Sum-rule bounds on the Van Vleck susceptibility of difluorine

Difluorine, F₂, has a bond of 1.40 Å along z. Ĥ is the Coulomb Hamiltonian of 10 electrons (8 more are frozen) in 10 orbitals: 1πu⁴ 3σg² 1πg⁴ of Hartree–Fock (RHF) in aug-cc-pVDZ, and the 5 virtual combinations spanning their coupled response to a magnetic field along x. Its rounded integrals define a finite-basis problem, not the continuum one. Energies are in Eh, with totals counted from E(RHF) = −198.700 Eh. The Fock levels are 1πu −0.817, 3σg −0.762, 1πg −0.667, v₁ 0.260, v₂ 0.994, v₃ 1.522, v₄ 2.047 and v₅ 2.433. Percentages are uncertified weights of vectors in excitations i → a of the RHF determinant (only the largest are listed).

ψ is the lowest of 2528 ¹Ag states (in D₂h). An excited state n, at ω above it, has strength s = |⟨n|L_x|ψ⟩|², with the electrons' angular momentum taken about the centre of nuclear charge. Bound ξ_xx = ½Σs/ω in atomic units, from the sums m_k = Σsωᵏ, which are expectation values in ψ, and a sharp floor under ω. Bounds are rounded outwards. Widths are taken from the printed bounds; other table entries, intermediate steps and diagnostics use unrounded values.

L_x takes ψ into 2428 excited ¹B₃g states, as 29% 1πg → v₂, 22% 1πg → v₃ and 17% 1πu → v₄. The lowest (84% 1πu → v₁) has ω ≥ Δ = 0.475. Both ψ and Δ come from an untimed diagonalization, and are then verified. The sums are m₀ = 15.9636, m₁ = 27.4537, m₂ = 56.3952 and m₃ = 128.323. Putting every ω at Δ gives Unsöld's ξ_xx ≤ ½m₀/Δ = 7.9818/0.475 ≈ 16.9. The mean is a₁ = m₁/m₀ = 1.7198, so by convexity ξ_xx ≥ 7.9818/1.7198 ≈ 4.64. With the variance b₁² = m₂/m₀ − a₁² ≈ 0.5751, the worst case is a 2×2 matrix with elements a₁, b₁ and a* that has one level at Δ. That needs a* = 0.475 + 0.5751/(1.7198 − 0.475) ≈ 0.9370, so ξ_xx ≤ 7.9818/(1.7198 − 0.5751/0.9370) ≈ 7.22. From m₃ the true element is a₂ ≈ 1.693, and 7.9818/(1.7198 − 0.5751/1.693) ≈ 5.78 is a lower bound again. In general the sums through m_2k fix k Lanczos steps, and ξ_xx = ½m₀/(a₁ − b₁²/(a₂ − b₂²/…)). As the derivatives of 1/ω alternate in sign, this is too low when cut off after a_k (Gauss), and too high when closed by the a* that puts a pole at Δ (Radau):
k | a_k | b_k | a* | ξ_xx ≥ | ≤ | width/middle
1 | 1.720 | 0.7584 | 0.9370 | 4.64 | 7.22 | 44%
2 | 1.693 | 0.7706 | 1.260 | 5.78 | 6.39 | 10%
3 | 1.747 | 1.059 | 2.778 | 6.16 | 6.34 | 2.9%
4 | 4.054 | 1.737 | 2.840 | 6.266 | 6.318 | 0.83%
5 | 3.719 | 1.864 | 4.423 | 6.301 | 6.315 | 0.22%
6 | 5.883 | 2.408 | 4.446 | 6.3104 | 6.3142 | 0.060%
7 | 6.680 | 2.879 | 4.186 | 6.3126 | 6.3139 | 0.021%

The 7 steps take 26 ms. At k = 2, Gauss puts the rounded strengths 7.84 at 0.948 and 8.12 at 2.465, and Radau 2.54 at 0.475, 8.33 at 1.502 and 5.09 at 2.696. The uncertified spectrum's main lines are 2.22 at 0.476 (84% 1πu → v₁), 2.81 at 1.227 (79% 1πg → v₂) and 3.99 at 1.695 (91% 1πg → v₃). Radau's pole at Δ gives 42% of its bound, and the real level 37% of ξ_xx. The upper side has 13% of the unrounded slack.

For comparison, coupled Hartree–Fock with all electrons and all of aug-cc-pVDZ gives ξ_xx = 7.21 (uncertified).

Changing F–F from 1.40 Å, with new orbitals:
F–F | Δ | m₀ | a₁ | b₁ | ξ_xx at k = 1 | at k = 7
1.20 Å | 0.962 | 12.54 | 1.658 | 0.750 | [3.78, 4.68] | [4.54684, 4.54688]
1.60 Å | 0.215 | 19.42 | 1.830 | 0.764 | [5.30, 11.88] | [9.717, 9.738]
1.90 Å | 0.056 | 19.56 | 1.781 | 0.656 | [5.49, 26.28] | [22.79, 23.41]

So ξ_xx rises at each step from 1.20 Å to 1.90 Å.